Hydrogen in a lens-shaped cavity and an electric field

Hard paraboloids keep an electron to r + z < 2 and r − z < 8, with H = −½∇² − 1/r + 0.2z, in atomic units. Enclose E, the lowest level with L_z = 2, in the 3D continuum.

Bounds are rounded outwards (lower ones down, upper ones up), as are the least and greatest ratios before they are added. Gaps come from the printed numbers.

The cavity runs from z = −4 to 1, so the free atom gives E ≥ −1/18 − 0.8.

With ξ = r + z, η = r − z and ψ = (x + iy)² f(ξ)g(η), r(H − ε)ψ/ψ = α(ξ) + β(η) − 1, where
  αf = −ξf″ − 3f′ + (0.05ξ² − ½εξ)f,
  βg = −ηg″ − 3g′ + (−0.05η² − ½εη)g.
For positive f and g that vanish at the wall, min α + min β ≥ 1 proves E ≥ ε, and max α + max β ≤ 1 proves E ≤ ε, since (H − ε)ψ/ψ then has one sign (Barta). Put ξ = 2t in f and η = 8t in g, with derivatives in t from now on. When a quotient's numerator and denominator are expanded in t^j(1 − t)^(n − j), it is a weighted mean of the ratios of their coefficients.

At ε = 0.7:
  αf = −½t f″ − 1.5f′ − (0.7t − 0.2t²)f, and a finite α needs f″(1) = −3f′(1),
  f = (1 − t)(13 − 12t + 3t²) = 13 − 25t + 15t² − 3t³,
  α = (37.5 − 31.6t + 11t² − 4.5t³ + 0.6t⁴)/(13 − 12t + 3t²),
  with ratios 37.5/13 ≈ 2.885, 118.4/40 ≈ 2.960, 141.2/45 ≈ 3.138, 72.7/22 ≈ 3.305, 13/4 ≈ 3.250.
  βg = −0.125t g″ − 0.375g′ − (2.8t + 3.2t²)g, and a finite β needs g″(1) = −3g′(1),
  g = (1 − t)(1 + 5t + 9t² − 7t⁴ − 8t⁵ + 6t⁶) = 1 + 4t + 4t² − 9t³ − 7t⁴ − t⁵ + 14t⁶ − 6t⁷,
  β = (−1.5 − 8.3t − 5.825t² − 8.825t³ + 7.95t⁴ − 27.65t⁵ + 44.8t⁶ + 8.8t⁷ − 19.2t⁸)/(1 + 5t + 9t² − 7t⁴ − 8t⁵ + 6t⁶),
  with ratios −1.5/1 ≈ −1.500, −20.3/13 ≈ −1.562, −105.925/72 ≈ −1.471, −302.075/215 ≈ −1.405, −519.05/373 ≈ −1.392, −575.1/375 ≈ −1.534, −382.375/208 ≈ −1.838, −101.925/57 ≈ −1.788, −9.75/6 ≈ −1.625.
Since 2.88 − 1.84 > 1, E ≥ 0.7.

At ε = 1:
  αf = −½t f″ − 1.5f′ − (t − 0.2t²)f,
  f = (1 − t)(7 − 7t + 2t²) = 7 − 14t + 9t² − 2t³,
  α = (21 − 22t + 8.4t² − 3.4t³ + 0.4t⁴)/(7 − 7t + 2t²),
  with ratios 21/7 ≈ 3.000, 62/21 ≈ 2.952, 68.4/23 ≈ 2.974, 31.4/11 ≈ 2.855, 4.4/2 ≈ 2.200.
  βg = −0.125t g″ − 0.375g′ − (4t + 3.2t²)g,
  g = (1 − t)(1 + 7t + 16t² + 13t³ − 3t⁴ − 48t⁵ + 26t⁶) = 1 + 6t + 9t² − 3t³ − 16t⁴ − 45t⁵ + 74t⁶ − 26t⁷,
  β = (−2.25 − 15.25t − 36.825t² − 44.025t³ + 136.05t⁴ − 234.35t⁵ + 201.6t⁶ + 49.6t⁷ − 83.2t⁸)/(1 + 7t + 16t² + 13t³ − 3t⁴ − 48t⁵ + 26t⁶),
  with ratios −2.25/1 ≈ −2.250, −33.25/15 ≈ −2.217, −206.575/93 ≈ −2.221, −711.225/312 ≈ −2.280, −1327.7/617 ≈ −2.152, −1526.65/691 ≈ −2.209, −1061.025/409 ≈ −2.594, −271.875/114 ≈ −2.385, −28.65/12 ≈ −2.388.
Since 3.00 − 2.15 < 1, E ≤ 1.

Polynomials fitted to flatten α and β do better, and are checked exactly. Numerical solutions guide the fits and each ε. The ranges are taken at ε ≈ E, and gaps are relative to the rise 0.911 above the free level. Degree 2 gave no enclosure.
degree | range of α | range of β | lower | upper | relative gap | seconds
3 | 0.13 | 2.6 | 0.2 | 1.9 | 1.9 | 0.2
4 | 0.028 | 0.75 | 0.76 | 1.04 | 0.31 | 0.1
6 | 8.5e-5 | 0.15 | 0.825 | 0.884 | 0.065 | 0.2
8 | 7.9e-7 | 0.013 | 0.8527 | 0.8573 | 0.0050 | 0.2
11 | 7.4e-11 | 8.4e-5 | 0.855040 | 0.855070 | 3.3e-5 | 0.2
15 | 4.3e-14 | 2.9e-8 | 0.855055284 | 0.855055295 | 1.2e-8 | 0.2
α and β approach the separation constants 2.984 and −1.984 (uncertified).

Varying the coefficient of z:
coefficient of z | lower | upper
−0.2 | 1.670790 | 1.670791
0 | 1.277200 | 1.277201
0.2 | 0.855055 | 0.855056
0.4 | 0.409179 | 0.409181
E is concave in that coefficient, so at 0.2 the chords give −2.23 ≤ ⟨z⟩ ≤ −2.11.